Sum-rule bounds on the Van Vleck susceptibility of carbon disulfide

Carbon disulfide, CS₂, is linear, in the order S–C–S along z. It has S–C = 1.56 Å. Ĥ is the Coulomb Hamiltonian of 10 electrons (28 more are frozen) in 10 orbitals: 5σu² 2πu⁴ 2πg⁴ of Hartree–Fock (RHF) in aug-cc-pVDZ, and the 5 virtual combinations spanning their coupled response to a magnetic field along x. Its rounded integrals define a finite-basis problem, not the continuum one. Energies are in Eh, with totals counted from E(RHF) = −832.931 Eh. The Fock levels are 5σu −0.584 (77% on S), 2πu −0.526 (57% on S), 2πg −0.375 (100% on S), v₁ 0.060 (57% on C), v₂ 0.266, v₃ 0.356, v₄ 0.378 and v₅ 0.441. Percentages are uncertified weights of orbitals on sets of like atoms and, below, of vectors in excitations i → a of the RHF determinant (only the largest are listed).

ψ is the lowest of 2528 ¹Ag states (in D₂h). An excited state n, at ω above it, has strength s = |⟨n|L_x|ψ⟩|², with the electrons' angular momentum taken about the centre of nuclear charge. Bound ξ_xx = ½Σs/ω in atomic units, from the sums m_k = Σsωᵏ, which are expectation values in ψ, and a sharp floor under ω. Bounds are rounded outwards. Widths are taken from the printed bounds; other table entries, intermediate steps and diagnostics use unrounded values.

L_x takes ψ into 2428 excited ¹B₃g states, as 33% 2πg → v₂, 23% 5σu → v₁ and 18% 2πg → v₃. The lowest (83% 5σu → v₁) has ω ≥ Δ = 0.373. Both ψ and Δ come from an untimed diagonalization, and are then verified. The sums are m₀ = 24.5371, m₁ = 13.1921, m₂ = 7.42092 and m₃ = 4.39156. Putting every ω at Δ gives Unsöld's ξ_xx ≤ ½m₀/Δ = 12.269/0.373 ≈ 32.9. The mean is a₁ = m₁/m₀ = 0.53764, so by convexity ξ_xx ≥ 12.269/0.53764 ≈ 22.8. With the variance b₁² = m₂/m₀ − a₁² ≈ 0.01338, the worst case is a 2×2 matrix with elements a₁, b₁ and a* that has one level at Δ. That needs a* = 0.373 + 0.01338/(0.53764 − 0.373) ≈ 0.4543, so ξ_xx ≤ 12.269/(0.53764 − 0.01338/0.4543) ≈ 24.2. From m₃ the true element is a₂ ≈ 0.6862, and 12.269/(0.53764 − 0.01338/0.6862) ≈ 23.67 is a lower bound again. In general the sums through m_2k fix k Lanczos steps, and ξ_xx = ½m₀/(a₁ − b₁²/(a₂ − b₂²/…)). As the derivatives of 1/ω alternate in sign, this is too low when cut off after a_k (Gauss), and too high when closed by the a* that puts a pole at Δ (Radau):
k | a_k | b_k | a* | ξ_xx ≥ | ≤ | width/middle
1 | 0.5376 | 0.1157 | 0.4543 | 22.8 | 24.2 | 6.0%
2 | 0.6862 | 0.2923 | 0.7416 | 23.67 | 23.86 | 0.80%
3 | 1.311 | 0.4675 | 0.7568 | 23.771 | 23.803 | 0.13%
4 | 1.338 | 0.5370 | 0.8693 | 23.7868 | 23.7930 | 0.026%

The 4 steps take 22 ms. At k = 2, Gauss puts the rounded strengths 18.90 at 0.474 and 5.64 at 0.749, and Radau 5.71 at 0.373, 18.18 at 0.572 and 0.65 at 1.020. The uncertified spectrum's main lines are 5.73 at 0.414 (72% 2πg → v₂), 8.00 at 0.498 (74% 2πg → v₃) and 3.68 at 0.600 (54% 2πu → v₄). Radau's pole at Δ gives 32% of its bound, but the real level only 5.0% of ξ_xx. The upper side has 38% of the unrounded slack.

For comparison, coupled Hartree–Fock with all electrons and all of aug-cc-pVDZ gives ξ_xx = 29.5 (uncertified).